Two-dimensional He⁺ in a cavity of radius 2 and in an electric field of 1.5, odd in x: a moment bootstrap for the energy, and which identities to add

An electron moves in the xz plane at distance r from a nucleus of charge 2 fixed at the origin. An electric field of 1.5 is parallel to z. A hard wall confines it to r ≤ 2. E is the lowest level that is odd in x. In atomic units
  H = −∇²/2 + V, with V = 3z/2 − 2/r.
A large variational calculation gives E ≈ −0.72893 (computed). The task is to prove a lower bound without a basis set.

The configurations are |z| ≤ r with r ≤ 2. The lowest state is unique and has no nodes beyond those that its symmetry forces, so it is χ times a function of r and z, where χ = x. As ∇²χ = 0, ∇²(χf) = χΔf, where Δf = ∇²f + 2∇χ·∇f/χ. Then
  |∇r|² = 1, |∇z|² = 1, ∇r·∇z = z/r, Δr = 3/r, Δz = 0.

Let ψ be the lowest state, ⟨X⟩ the mean of X with weight |ψ|², and g = ∇ ln(ψ/χ). For any function f, ⟨f(H − E)⟩ = 0, which after integrating by parts reads
  ⟨f|g|²/2 + f(V − E) − Δf/4⟩ = 0.
For any vector field Y, integrating by parts gives
  ⟨Y·g + div Y/2⟩ = 0,
where div includes the weight |χ|², so that div(h∇v) = ∇h·∇v + hΔv. Here Y and ∇f must stay bounded near the charges, have no jumps, and grow at most like a power, so that no boundary term is left. The bootstrap keeps a few of these identities, forgets that they come from a wave function, and allows any probability distribution of the configuration and of g that satisfies them. The bound is the lowest energy of any allowed distribution. An identity that this distribution already satisfies can't improve it alone. One that it violates may not either, if other distributions tie with it. To prove a bound, add the identities with multipliers, so that f and Y become sums. Completing the square in g gives
  ⟨f(V − E) − Δf/4 + div Y/2 − |Y|²/(2f)⟩ ≤ 0, provided that f ≥ 0.
So if the function in these brackets is nowhere negative with E₀ in place of E, then (E − E₀)⟨f⟩ ≥ 0, and E ≥ E₀. “Proved” means that this was verified rigorously for all configurations by Bernstein subdivision. Proved bounds are rounded down, and the gaps and their percentages come from the bounds and E as printed. Limits are for ε → 0⁺, and a vanishing probability can still add to a mean that is large there. The distributions are rounded, so they meet even the kept identities only to within about 3% of their terms.

Each round scans a list of 28 simple identities for single additions, taking each f with its matching Y. It also looks for groups, by adding all the identities up to some degree and, if they gain, dropping the least useful in turn. It sets aside additions that gain too little, are numerically doubtful, or would bring more than 6 new identities or 17 in all. Of the rest it keeps the one with the largest estimate of ln(old gap/new gap)/(n + 1), even if another has a better bound. Here n is the number of identities added, and the gap is to the computed E. Any other additions shown are picked afterwards, and only if their bounds are worse and don't nearly tie. The tests on the distributions also come afterwards, and play no part in the choice.

Start with (1) and (2):
  (1) f = 1: ⟨|g|²⟩/2 + 3⟨z⟩/2 − 2⟨1/r⟩ − E = 0.
  (2) Y = ∇r: ⟨∇r·g⟩ + 3⟨1/r⟩/2 = 0.
With f = 1 and Y = 1.4∇r, E ≥ −4 is proved, which leaves a gap of 3.3 to the computed E.
The allowed distribution with the lowest energy is about this one (computed), which no wave function has:
  probability 1 at r = 2, z = −2 (at the wall, along −z), with g = −1.4∇r
  probability 0.39ε at r = ε, z = 0 (at the origin, at 90° to +z), with g = −1.4∇r

Round 1. Some of the candidate identities, tested on this distribution with E = −4:
  (3) Y = z∇r: ⟨z∇r·g⟩ + 2⟨z/r⟩ = 0.
    Here the left side is 2.80 − 2.00 ≈ 0.80.
  (4) f = z: ⟨z|g|²⟩/2 + 3⟨z²⟩/2 − 2⟨z/r⟩ − E⟨z⟩ = 0.
    Here the left side is −1.96 + 6.00 + 2.00 − 8.00 ≈ −1.96.
  (5) Y = ∇z: ⟨∇z·g⟩ = 0.
    Here the left side is 1.40.
Adding identities to those kept so far would give (computed):
  (3): E ≥ −3.8
  (3) and (4): E ≥ −3.7
  (5): E ≥ −2.8
Keep (5). With f = 1 and Y = 1.8∇r + 1.3∇z, E ≥ −2.8 is proved, which leaves a gap of 2.1.

Round 2. Some of the candidate identities:
  (6) f = r: ⟨r|g|²⟩/2 − 3⟨1/r⟩/4 − 2 + 3⟨rz⟩/2 − E⟨r⟩ = 0.
  (7) Y = r∇r: ⟨r∇r·g⟩ + 2 = 0.
  (8) Y = z∇z: ⟨z∇z·g⟩ + 1/2 = 0.
  (9) Y = r³∇r: ⟨r³∇r·g⟩ + 3⟨r²⟩ = 0.
Adding identities to those kept so far would give (computed):
  (6) and (7): E ≥ −2.47
  (8): E ≥ −2.69
  (3): E ≥ −2.66
  (9): E ≥ −2.26
Keep (9). With f = 1 and Y = (1.41 + 0.14r³)∇r + 1.1∇z, E ≥ −2.3 is proved, which leaves a gap of 1.6.

Round 3. Some of the candidate identities:
  (10) Y = r∇z: ⟨r∇z·g⟩ + ⟨z/r⟩/2 = 0.
  (11) Y = r²∇r: ⟨r²∇r·g⟩ + 5⟨r⟩/2 = 0.
Adding identities to those kept so far would give (computed):
  (10): E ≥ −2.12
  (11): E ≥ −1.81
  (7): E ≥ −1.93
Keep (11). With f = 1 and Y = (1.9 − 1.2r² + 0.7r³)∇r + 0.87∇z, E ≥ −1.85 is proved, which leaves a gap of 1.1.

Round 4. Some of the candidate identities:
  (12) Y = r²∇z: ⟨r²∇z·g⟩ + ⟨z⟩ = 0.
  (13) f = r²: ⟨r²|g|²⟩/2 − 2 − 2⟨r⟩ + 3⟨r²z⟩/2 − E⟨r²⟩ = 0.
  (14) Y = rz∇r: ⟨rz∇r·g⟩ + 5⟨z⟩/2 = 0.
Adding identities to those kept so far would give (computed):
  (7): E ≥ −1.73
  (6), (10), (12) and (13): E ≥ −1.27
  (14): E ≥ −1.79
  (10): E ≥ −1.68
  (3): E ≥ −1.78
Keep (6), (10), (12) and (13). Leaving one of them out would give, for example (computed):
  (6), (10) and (12) alone: E ≥ −1.44
  (6), (10) and (13) alone: E ≥ −1.59
With f = 1 + 1.6r − 0.9r² and Y = (2.64 − 0.07r² − 0.14r³)∇r + (−0.29 + 4.1r − 2r²)∇z, E ≥ −1.3 is proved, which leaves a gap of 0.57.

Round 5. Some of the candidate identities:
  (15) f = r³: ⟨r³|g|²⟩/2 − 15⟨r⟩/4 − 2⟨r²⟩ + 3⟨r³z⟩/2 − E⟨r³⟩ = 0.
  (16) Y = z²∇z: ⟨z²∇z·g⟩ + ⟨z⟩ = 0.
Adding identities to those kept so far would give (computed):
  (3) and (4): E ≥ −1.20
  (8): no gain (meaning under about 1% of what is left to gain)
  (3): E ≥ −1.21
  (4) and (15): E ≥ −1.09
  (16): no gain
Keep (4) and (15). Leaving one of them out would give, for example (computed):
  (15) alone: E ≥ −1.17
  (4) alone: E ≥ −1.21
With f = 1 − 1.02r + 0.05z + 1.3r² − 0.5r³ and Y = (0.877 + 0.9r² − 0.504r³)∇r + (−0.006 + 1.44r − 0.7r²)∇z, E ≥ −1.1 is proved, which leaves a gap of 0.37.
One more round was tried, but did not end in a better proved bound.

With 11 identities, the gap is 11% of the first one.